How a Zeeman field on H polarizes the rest of arsine

Arsine, AsH₃, has three equal bonds from As, spaced evenly about the z axis at the polar angle ∠HAsz, one of them in the yz plane. It has As–H = 1.53 Å and ∠HAsz = 56°. Ĥ is the Coulomb Hamiltonian of 8 electrons (28 more are frozen) in 7 orbitals: 7a₁² 5e⁴ 8a₁² of Hartree–Fock (RHF) in cc-pVDZ, and the 3 virtual combinations closest to the STO-3G space. Its rounded integrals define a finite-basis problem, not the continuum one. Energies are in Eh, with totals counted from E(RHF) = −2235.898 Eh. The Fock levels are 7a₁ −0.829 (68% on As), 5e −0.491 (57% on H), 8a₁ −0.381 (84% on As), 6e 0.324 (57% on As) and 9a₁ 0.477 (52% on H). Percentages are uncertified weights of orbitals on sets of like atoms and, below, of vectors in excitations i → a of the RHF determinant (only the largest are listed).

ψ is the lowest of 260 ¹A′ states (in Cs), with energy E₀. Let O_b be the valence spin S_z on atom b, in Löwdin-orthogonalized projections of the valence STO-3G functions. Adding −εO_a to Ĥ, where a is one of the H atoms, changes ⟨O_b⟩ by εR_b to first order. Bound R_b, first when b is one of the H atoms, 2 bonds away. Bounds are rounded outwards. Widths are taken from the printed bounds; other table entries, intermediate steps and diagnostics use unrounded values.

As an exception, the self-response's ratio to the uncoupled one comes from the printed numbers. Its range is rounded outwards.

R_b = 2⟨f|K⁻¹|g⟩, where K = Ĥ − E₀, and f and g are O_aψ and O_bψ, both triplets. An untimed diagonalization, then verified, supplies ψ and the gap in K ⪰ Δ for each symmetry in which f has a part:
symmetry | states | lowest state | Δ | f consists of | ‖f‖ | ‖g‖ | ⟨f, g⟩
³A′ | 290 | 84% 8a₁ → 6e | 0.346 | 44% 5e → 6e and 25% 5e → 9a₁ | 0.3885 | 0.2772 | 0.0027

For any x and y, with residuals r = f − Kx and s = g − Ky, J = ⟨f, y⟩ + ⟨x, s⟩ is off by ⟨r|K⁻¹|s⟩. As ‖2K⁻¹ − 1/Δ‖ ≤ 1/Δ, R_b lies in 2J + (⟨r, s⟩ ± ‖r‖‖s‖)/Δ (Barnsley–Robinson). With x = y = 0 this is (0.002742 ± 0.3885×0.2772)/0.346 ≈ [−0.31, 0.32]. Taking x = f/ω, with f's mean excitation energy ω = 0.439, and y likewise, gives 0.0271 + (0.002872 ± 0.1141×0.09085)/0.346 ≈ [0.005, 0.066]. Later rows make J stationary in larger spaces: the span of O_cψ over all atoms c, or excitations of the determinant. Widths are relative to the uncertified R_b = 0.0319.
x and y | dimension | ms | 2J | centre shift | ± | R_b | relative width | R_a
x = y = 0 | 0 | 0.7 | 0 | 0.008 | 0.311 | [−0.31, 0.32] | 1970% | [0.00, 0.88]
x ∝ f, y ∝ g | 1 | 0.7 | 0.0271 | 0.0083 | 0.03 | [0.005, 0.066] | 191% | [0.687, 0.764]
span of all O_cψ | 2 | 1 | 0.0271 | 0.0101 | 0.0302 | [0.006, 0.068] | 194% | [0.688, 0.765]
singles | 7 | 1 | 0.025 | 0.014 | 0.121 | [−0.09, 0.17] | 815% | [0.64, 0.98]
up to doubles | 47 | 2 | 0.024 | 0.015 | 0.116 | [−0.08, 0.16] | 752% | [0.65, 0.97]
up to triples | 155 | 2 | 0.03182 | 0.00046 | 0.00361 | [0.0286, 0.0359] | 23% | [0.7267, 0.7365]
up to quadruples | 251 | 3 | 0.03179 | 0.00056 | 0.00268 | [0.0296, 0.0351] | 17% | [0.7271, 0.7343]
up to quintuples | 287 | 3 | 0.031929 | 0.0000003 | 0.0000038 | [0.031925, 0.031934] | 0.028% | [0.728079, 0.728090]

The 2 vectors made from the correlated ψ give an interval 3.9 times narrower than the 47 excitations of the determinant.

For all atoms, beside the uncertified sum over uncoupled RHF orbitals:
b | bonds from H | ⟨f, g⟩ | uncoupled | x ∝ f, y ∝ g | span of all O_cψ | up to quintuples | first of all the trial spaces to fix the sign
H | 0 | 0.1509 | 0.275 | [0.687, 0.764] | [0.688, 0.765] | [0.728079, 0.728090] | x ∝ f, y ∝ g
As | 1 | −0.1564 | −0.275 | [−0.88, −0.71] | [−0.89, −0.71] | [−0.791953, −0.791933] | x ∝ f, y ∝ g
H (×2) | 2 | 0.0027 | 0.0002 | [0.005, 0.066] | [0.006, 0.068] | [0.031925, 0.031934] | x ∝ f, y ∝ g

The signs provably alternate with the number of bonds. By the best bounds on R_a, the self-response is 2.64 to 2.65 times the uncoupled one.